A particle in a convex octagon

The vertices are A(4, 0), B(8, 4), C(9, 6), D(8, 8), E(3, 7), F(2, 6), G(0, 2) and H(0, 1). Bound the lowest eigenvalue λ of the continuum −∇² with hard walls.

Bounds are rounded outwards (lower ones down, upper ones up), and mean energies are rounded up. Gaps and errors come from the printed bounds.

Each side has a linear function d that vanishes on it, and a point's distance from it is d/|∇d|.

side | function | length | value at (4, 4) | length/distance
AB | d₁ = y + 4 − x | 4√2 | 4 | 2
BC | d₂ = y + 12 − 2x | √5 | 8 | 5/8
CD | d₃ = 24 − 2x − y | √5 | 12 | 5/12
DE | d₄ = x + 32 − 5y | √26 | 16 | 13/8
EF | d₅ = x + 4 − y | √2 | 4 | 1/2
FG | d₆ = 2x + 2 − y | 2√5 | 6 | 5/3
GH | d₇ = x | 1 | 4 | 1/4
HA | d₈ = x + 4y − 4 | √17 | 16 | 17/16

The area is S = 44, the perimeter P = 26.237, and the last column adds up to Q = 8.1458. As d₁ + d₅ = 8, the inradius is R ≤ 8/(√2 + √2) ≤ 2.829. With j = 2.4048255… the first zero of J₀, the classical inequalities for convex regions give:

name | inequality | bound
Hersch | λ ≥ (π/2R)² | 0.3083
Makai | λ ≥ (πP/4S)² | 0.2193
Faber–Krahn | λ ≥ πj²/S | 0.4129
Pólya–Szegő | λ ≤ j²Q/2S | 0.5354
Pólya | λ ≤ (πP/2S)² | 0.8774

Next, |∇ψ|² = (2/5)(∂xψ − ∂yψ)² + (1/3)(∂xψ)² + (1/15)(2∂xψ + 3∂yψ)². The longest chords in these directions are 4×(1, −1) (between F and (6, 2)), 7×(1, 0) (between F and C) and (18/7)×(2, 3) (between D and (20/7, 2/7)). On a chord t×v, the squared derivative along v costs at least π²/t², so λ ≥ π²(1/40 + 1/147 + 49/4860) ≥ 0.4133.

Barta's bound is the infimum of −∇²φ/φ for a positive φ. With φ = d₁^0.6 d₂^0.4 d₃^0.7 d₄^0.6 d₅^0.2 d₆^0.5 d₇^0.5 d₈^0.7 that ratio is

0.48/d₁² + 1.2/d₂² + 1.05/d₃² + 6.24/d₄² + 0.32/d₅² + 1.25/d₆² + 0.25/d₇² + 3.57/d₈² − 1.44/(d₁d₂) − 0.84/(d₁d₃) + 4.32/(d₁d₄) + 0.48/(d₁d₅) + 1.8/(d₁d₆) + 0.6/(d₁d₇) − 2.52/(d₁d₈) − 1.68/(d₂d₃) + 3.36/(d₂d₄) + 0.48/(d₂d₅) + 2/(d₂d₆) + 0.8/(d₂d₇) − 1.12/(d₂d₈) − 2.52/(d₃d₄) + 0.28/(d₃d₅) + 2.1/(d₃d₆) + 1.4/(d₃d₇) + 5.88/(d₃d₈) − 1.44/(d₄d₅) − 4.2/(d₄d₆) − 0.6/(d₄d₇) + 15.96/(d₄d₈) − 0.6/(d₅d₆) − 0.2/(d₅d₇) + 0.84/(d₅d₈) − 1/(d₆d₇) + 1.4/(d₆d₈) − 0.7/(d₇d₈).

Exact Bernstein coefficients on 15 triangles show it to be at least 0.359. At (4.2, 4.1), where d = (3.9, 7.7, 11.5, 15.7, 4.1, 6.3, 4.2, 16.6), it is 0.3599. This bound is below Faber–Krahn's.

Crouzeix–Raviart elements prove λ₂ ≥ 0.921, so Temple's bound is mean − variance/(0.921 − mean). The trial states are d₁d₂d₃d₄d₅d₆d₇d₈ times a polynomial. The mean energy and variance below belong to the polynomial that is best for Temple, and Rayleigh's upper bound has its own.

degree | terms | mean | variance | Temple | Rayleigh | gap/Rayleigh | time
0 | 1 | 0.5749 | 0.239 | no bound | 0.5749 | – | 7 ms
1 | 3 | 0.5712 | 0.229 | no bound | 0.5628 | – | 10 ms
2 | 6 | 0.5369 | 0.1688 | 0.0974 | 0.5159 | 81% | 20 ms
4 | 15 | 0.5359 | 0.13175 | 0.1937 | 0.5005 | 61% | 20 ms
6 | 28 | 0.53661 | 0.10641 | 0.2597 | 0.4955 | 48% | 40 ms
8 | 45 | 0.5446 | 0.08663 | 0.3144 | 0.4936 | 36% | 70 ms

Lehmann–Goerisch with 1161 quintic finite-element functions gives 0.4921083 ≤ λ ≤ 0.4921087. Measured from the latter, Temple's error at degree 8 is about 120 times Rayleigh's. At F, with 161.6°, ψ grows as r^1.11, but these polynomials as r².